Extended Bose–Hubbard model on the square tube at filling 1

Each site of the infinite square tube (four legs, joined by a ring of rungs at every step) holds any number of bosons, n = b†b. A site has 2 leg bonds and 2 rung bonds.
H = −Σ_leg K_ij − 2 Σ_rung K_ij + ½ Σ_leg n_i n_j + Σ_rung n_i n_j + Σ u_i, with K_ij = b_i†b_j + h.c. and u = 2n(n − 1).
Bound e, the lowest energy per site at mean density ⟨n⟩ = 1.

Bounds and percentage ranges are rounded outwards (lower ends down, upper ends up). Gaps and other percentages come from the printed numbers.

Anderson's bound writes H as a sum of overlapping cluster Hamiltonians h, each at least its lowest level. Single bonds need no chemical potential here. Each h conserves N = Σ n, so small N can be diagonalized (levels at or near the minimum are rounded down, to certified floors). For the tail of large N, h is bounded by a sum of one-site floors, since ±K_ij ≤ n_i + n_j, and n_i n_j ≥ 0.
A leg bond has h = −K₁₂ + ½n₁n₂ + (1/6)(u₁ + u₂). On |1, 1⟩, |2, 0⟩ (symmetrized) it is [1/2, −2; −2, 2/3]. For N = 0…6 the lowest levels are 0, −1, −1.4185, −1.255, −0.51, 0.818, 2.728. For whole n the floor is (1/3)n² − (4/3)n ≥ n − 4 on each end, so h ≥ N − 8, which is at least −1 from N = 7 on.
A rung bond has 2 times the h of a leg bond.
So e ≥ −1.4185 − 2.837 ≥ −4.256.

For the star of bonds around a site, let h be 0.66u − 0.24n at the centre, plus the mean of 0.09u + 0.27n − K + 0.5n n_centre over its 2 leg neighbours, plus the mean of 0.25u + 0.36n − 2K + n n_centre over its 2 rung neighbours. For N = 0…7 the lowest levels are 0, −1.629, −2.435, −2.837, −2.9981, −2.996, −2.866, −2.628, and none is below −2.292 from there to N = 22. For whole n the floor is 1.32n² − 4.56n ≥ 0.7n − 5.24 on the centre, 0.09n² − 0.455n ≥ 0.7n − 3.69 on each of 2 tips and 0.25n² − 1.07n ≥ 0.7n − 3.08 on each of 2 tips, so h ≥ 0.7N − 18.78, which is at least −2.68 from N = 23 on. The stars add up to H with u replaced by u + 0.39n, so e ≥ −0.39 − 2.9981 ≥ −3.389.

Trial states bound e from above. The best Gutzwiller product of one-site states that was found has probabilities P(0), P(1), … ≈ 0.289, 0.466, 0.205, 0.037, 0.003, <0.001, … with |⟨b⟩| = 0.98. From its unrounded amplitudes, on-site energy 1.3475, neighbours' interaction 1.5 and hopping −5.7388 give e ≤ −2.891. Products of clusters of 2 sites, holding 1/2 of the rung bonds, give −2.960. Matrix-product states of bond dimension 2, 4, 8 and 12 give −3.051, −3.101, −3.123 and −3.126.

In the table, a cluster's bonds first have equal weights within a class, each with its share of its ends. Then each u, n, K_ij and n_i n_j gets its own weight. The chemical potential is optimized for every entry. Sectors up to the listed N are certified one by one, on symmetric states, which hold the lowest level by Perron–Frobenius. An asterisk means that the tail's floor is reached, so a higher N could do better. Gaps from the reweighted bounds to −3.126 are relative to T = 5.74, the size of the hopping energy in the matrix-product state.
clusters | sites | N ≤ | states in the largest sector | e ≥ (equal) | e ≥ (reweighted) | gap | seconds
bonds | 2, 2 | 24 | 13 | −4.256 | −4.256 | 20% | 0.2
4-rings | 4, 4 | 14 | 176 | −3.568 | −3.561 | 7.6% | 0.3
stars | 5 | 22 | 4368 | −3.404 | −3.386 | 4.5% | 2
two 4-rings on one bond | 6, 6, 6 | 21 | 32890 | −3.400 | −3.349* | 3.9% | 23

For the two 4-rings on one bond, leaving the weights of n, of u or of the bonds unoptimized gives −3.350, −3.381 or −3.397. With all weights free, also making equivalent sites agree on every P(n) up to n = 4 gives −3.341. Thus −3.341 ≤ e ≤ −3.126, and the Gutzwiller bound is too high by 4.0% to 7.9% of T.

With the hopping scaled by s, using reweighted stars:
s | e ≥ | Gutzwiller e ≤ | its largest |⟨b⟩|
1/4 | 0.830 (limited by the tail) | 1.121 | 0.83
1/2 | −0.504 | −0.102 | 0.94
3/4 | −1.930 | −1.471 | 0.97
5/4 | −4.857 | −4.336 | 0.98
3/2 | −6.336 | −5.795 | 0.99
2 | −9.307 | −8.738 | 0.99
As e is concave in s, the true hopping energy at s = 1 is at least (−9.307 + 3.126)/1 = −6.181 and at most (−3.126 − 0.83)/0.75 < −5.274.